Critical couplings of the well 1/(1 + r)⁵, from Birman–Schwinger traces

In the continuum in three dimensions, H = −∇² − g v(r) (ħ = 1, mass ½), with v(r) = 1/(1 + r)⁵. Bound states with ℓ = 0 appear at couplings g₁ < g₂ < …. Bound the first two from the sums Tₙ = Σⱼ gⱼ⁻ⁿ, then repeat for v multiplied by 1/(1 + r)² and for v multiplied by r/(1 + r).

Bounds are rounded outwards (lower ones down, upper ones up). Percentages come from the printed numbers.

At zero energy the reduced radial function obeys f″ = −g v f. Starting from f(∞) = 1, it is regular when the Jost function D(g), its value at r = 0, vanishes. With y = 1 + r and f = Σ(−g)ⁿfₙ, f₀ = 1, the step from v fₙ to fₙ₊₁ turns y^(−p) into y^(2−p)/((p − 1)(p − 2)). With D = Σ(−g)ⁿdₙ:

v f₀ = 1/y⁵
f₁ = 1/(12y³)
d₁ = 1/12 ≈ 0.08333333
v f₁ = 1/(12y⁸)
f₂ = 1/(504y⁶)
d₂ = 1/504 ≈ 0.001984127
v f₂ = 1/(504y¹¹)
f₃ = 1/(45360y⁹)
d₃ = 1/45360 ≈ 0.00002204586
v f₃ = 1/(45360y¹⁴)
f₄ = 1/(7076160y¹²)
d₄ = 1/7076160 ≈ 1.413196×10⁻⁷
d₅ = 1/1698278400, d₆ = 1/580811212800

Decimals are shown rounded, and later steps use unrounded values. D is the determinant Π(1 − g/gⱼ) of a positive kernel, so T₁ = d₁, T₂ = d₁T₁ − 2d₂, and so on by Newton's identities:

T₂ = 1/144 − 1/252 = 1/336 ≈ 0.002976190
T₃ = 1/4032 − 1/6048 + 1/15120 = 1/6720 ≈ 0.0001488095
T₄ = 1/80640 − 1/169344 + 1/544320 − 1/1769040 = 19/2446080 ≈ 7.767530×10⁻⁶
T₅ ≈ 4.088174×10⁻⁷, T₆ ≈ 2.155513×10⁻⁸

Positivity means Tₙ^(−1/n) < g₁ < Tₙ₋₁/Tₙ. By Bonferroni's inequalities, the first zero of D cut off at order n is a lower bound for odd n and an upper one for even n. A validated node count gives 18.956265 < g₁ < 18.956266, and brackets give each printed bound's relative error, from the middle of that interval.

n | Tₙ^(−1/n) | Tₙ₋₁/Tₙ | zero at order n
1 | 12.0 (37%) | none | 12.0 (37%)
2 | 18.33 (3.3%) | 28.0 (48%) | none
3 | 18.870 (0.46%) | 20.0 (5.5%) | 18.43 (2.8%)
4 | 18.942 (0.075%) | 19.16 (1.1%) | 19.006 (0.26%)
5 | 18.9537 (0.014%) | 19.000 (0.23%) | 18.9535 (0.015%)
6 | 18.95577 (0.0026%) | 18.9662 (0.052%) | 18.95638 (0.00060%)

Four traces also define a 2×2 Ritz problem, (T₁ − gT₂)(T₃ − gT₄) = (T₂ − gT₃)², or g² − 210g + 3640 = 0. Its roots G₁ ≈ 19.064 and G₂ ≈ 190.94 give g₁ ≤ 19.07, 1.8 times closer than T₃/T₄, and g₂ ≤ 191. Taking G₂⁻⁴ ≈ 7.52×10⁻¹⁰ out of T₄ raises that trace's bound from 18.94214 to g₁ ≥ 18.94260, which removes 3.3% of its error. Taking G₁⁻² ≈ 0.0027515 out of T₂ gives g₂ ≥ 66.7, which is 19% below the node count's g₂ ≈ 81.887.

For v multiplied by 1/(1 + r)²:
v f₀ = 1/y⁷
f₁ = 1/(30y⁵)
d₁ = 1/30 ≈ 0.03333333
v f₁ = 1/(30y¹²)
f₂ = 1/(3300y¹⁰)
d₂ = 1/3300 ≈ 0.0003030303
v f₂ = 1/(3300y¹⁷)
f₃ = 1/(792000y¹⁵)
d₃ = 1/792000 ≈ 1.262626×10⁻⁶
d₄ = 1/332640000
T₂ = 1/900 − 1/1650 = 1/1980 ≈ 0.0005050505
T₃ = 1/59400 − 1/99000 + 1/264000 = 1/95040 ≈ 0.00001052189
T₄ = 1/2851200 − 1/6534000 + 1/23760000 − 1/83160000 = 1/4390848 ≈ 2.277464×10⁻⁷
Then g² − 528g + 22176 = 0, so 45.776 ≤ g₁ ≤ 46.01 and, from T₂, 175 ≤ g₂ ≤ 482.

For v multiplied by r/(1 + r):
v f₀ = 1/y⁵ − 1/y⁶
f₁ = 1/(12y³) − 1/(20y⁴)
d₁ = 1/12 − 1/20 = 1/30 ≈ 0.03333333
v f₁ = 1/(12y⁸) − 2/(15y⁹) + 1/(20y¹⁰)
f₂ = 1/(504y⁶) − 1/(420y⁷) + 1/(1440y⁸)
d₂ = 1/504 − 1/420 + 1/1440 = 1/3360 ≈ 0.0002976190
v f₂ = 1/(504y¹¹) − 11/(2520y¹²) + 31/(10080y¹³) − 1/(1440y¹⁴)
f₃ = 1/(45360y⁹) − 1/(25200y¹⁰) + 31/(1330560y¹¹) − 1/(224640y¹²)
d₃ = 1/45360 − 1/25200 + 31/1330560 − 1/224640 = 157/129729600 ≈ 1.210210×10⁻⁶
d₄ ≈ 2.803045×10⁻⁹
T₂ = 1/900 − 1/1680 = 13/25200 ≈ 0.0005158730
T₃ = 13/756000 − 1/100800 + 157/43243200 = 131/12012000 ≈ 0.00001090576
T₄ = 131/360360000 − 13/84672000 + 157/3891888000 − 20771/1852538688000 ≈ 2.391199×10⁻⁷
Then g² − 530.4856g + 22036.96 = 0, so 45.222 ≤ g₁ ≤ 45.44 and, from T₂, 178 ≤ g₂ ≤ 486.

In these two cases node counts give g₁ ≈ 45.802 and 45.244, and g₂ ≈ 212.41 and 215.77, so g₂/g₁ goes from 4.32 to 4.64 and 4.77. Bargmann's 1/T₁ now falls short of g₁ by 35% and 34%, and T₂^(−1/2) by 2.8% and 2.7%.